The Hartree–Fock weight in benzoxazole, from energy moments

Benzoxazole, C₇H₅NO, has the SMILES c1ccc2ocnc2c1, whose order numbers its heavy atoms. It is held planar, with these (y, z) in Å: C1 (0.73, −1.76), C2 (−0.67, −1.79), C3 (−1.43, −0.61), C4 (−0.69, 0.57), O5 (−1.15, 1.87), C6 (−0.01, 2.61), N7 (1.11, 1.96), C8 (0.71, 0.62), C9 (1.45, −0.56). Hydrogens lie on the outer bisectors, with C–H = 1.09 Å. Ĥ is the Coulomb Hamiltonian of 8 of its 10 valence π electrons (54 electrons in all are frozen) in 8 orbitals: π₂² π₃² π₄² π₅² of Hartree–Fock (RHF) in 6-31G, and the 4 virtual π combinations closest to the STO-3G space. Its rounded integrals define a finite-basis problem, not the continuum one. Energies are in mEh, with totals counted from E(RHF) = −397.109 Eh. The Fock levels are π₂ −511, π₃ −465 (39% on N7), π₄ −343 (31% on C1), π₅ −330 (26% on C2), π₆ 173 (29% on C6), π₇ 218 (32% on C4), π₈ 274 (28% on N7) and π₉ 444 (19% on C8). Percentages are uncertified weights of orbitals on atoms and, below, of vectors in excitations i → a of the RHF determinant (only the largest are listed).

ψ is the lowest of 1764 ¹A′ states (in Cs), with energy E₀. Bound w = |⟨Φ|ψ⟩|², for the RHF determinant Φ, from its Lanczos coefficients a_k (diagonal) and b_k, which encode its energy moments, and a sharp floor under the second level. Bounds are rounded outwards. Widths are taken from the printed bounds; other table entries, intermediate steps and diagnostics use unrounded values.

As exceptions, (V/D)², the share of the variance and the share of the slack come from the printed numbers.

The second ¹A′ level (36% π₄ → π₆), rounded down, is β = 141. A verified Cholesky factorization of Ĥ − β plus a rank-one term proves that only ψ lies below it (this step needs the whole matrix, and is not timed below). So w is Φ's whole weight below 141. These are the heaviest excitations in ψ, each with the norm V and mean energy D of its part of ĤΦ, and the first-order weight (V/D)² (all uncertified):
excitation | coupling V | energy D | (V/D)² | weight in ψ
π₄ π₅ → π₆ π₇ | 78 | 702 | 0.012 | 0.016
π₄² → π₇² | 74 | 651 | 0.013 | 0.014
π₃ π₅ → π₆ π₈ | 79 | 932 | 0.0072 | 0.013
π₅² → π₆² | 57 | 612 | 0.0087 | 0.011
π₂ π₄ → π₇ π₉ | 66 | 1167 | 0.0032 | 0.0072

Their V² make up 36% of the variance, b₁² = 264.97². With a₁ = 0, Cantelli's inequality gives w ≥ 141²/(141² + 264.97²) ≈ 0.220. Next, a₂ = 851.92, so the Ritz values are 425.96 ∓ √(425.96² + 264.97²) = −75.69 and 927.61. As E₀ is below the first, averaging (Ĥ − 927.61)² in Φ gives w ≤ (264.97² + 927.61²)/1003.30² ≈ 0.925 (Gauss). For the other side, the pivots of the Lanczos matrix minus β start from d₁ = −141, with d₂ = 851.92 − 141 + 264.97²/141 = 1208.9. Closing the chain with a* = β + b₂²/d₂ = 141 + 422.51²/1208.9 = 288.7 makes β an eigenvalue, with the levels −127.5, 141 and 1127.1 (Gauss–Radau) and the lowest eigenvector (1, −0.4813, 0.4886). No spectrum with these moments has less weight below β (Chebyshev–Markov–Stieltjes), so w ≥ 1/(1 + 0.4813² + 0.4886²) ≈ 0.680.

Repeating this for 8 steps (12 ms to find a_k and b_k), the lowest levels also enclose E₀ (Lehmann, Ritz). The last column uses the uncertified w = 0.8811:
k | a_k | b_k | d_k | a* | E₀ ≥ | E₀ ≤ | w ≥ | w ≤ | width/(1 − w)
1 | 0 | 265 | −141 | −357 | −498.0 | 0 | 0.220 | 1 | 6.6
2 | 852 | 423 | 1209 | 289 | −127.6 | −75.6 | 0.680 | 0.925 | 2.1
3 | 1340 | 653 | 1052 | 547 | −97.6 | −86.3 | 0.821 | 0.897 | 0.64
4 | 1650 | 757 | 1103 | 661 | −91.9 | −88.8 | 0.861 | 0.886 | 0.21
5 | 2039 | 851 | 1378 | 666 | −90.22 | −89.46 | 0.8751 | 0.8825 | 0.062
6 | 2153 | 790 | 1487 | 561 | −89.76 | −89.60 | 0.8797 | 0.8816 | 0.016
7 | 1912 | 875 | 1352 | 707 | −89.674 | −89.634 | 0.88078 | 0.88127 | 0.0041
8 | 2044 | 1011 | 1337 | 905 | −89.656 | −89.642 | 0.88102 | 0.88120 | 0.0015

At k = 3, 79% of the slack is in the lower bound, whose spectrum puts 0.10 at 141. The true second level has 2.0×10⁻⁵, and the heaviest excited levels have 0.020 at 428 (16% π₅ → π₉), 0.015 at 430 (13% π₃ → π₈) and 0.0079 at 452 (18% π₃ → π₈), uncertified. Lowering β to 26 or −44 would leave w ≥ 0.680 or 0.282. Knowing E₀ = −89.65 would give Eckart's w ≥ 141/230.65 ≈ 0.611, and Gordon's w ≤ 1/(1 + (89.65/264.97)²) ≈ 0.898, and then [0.845, 0.885] at k = 2, [0.8728, 0.8819] at k = 3 and [0.8791, 0.8813] at k = 4.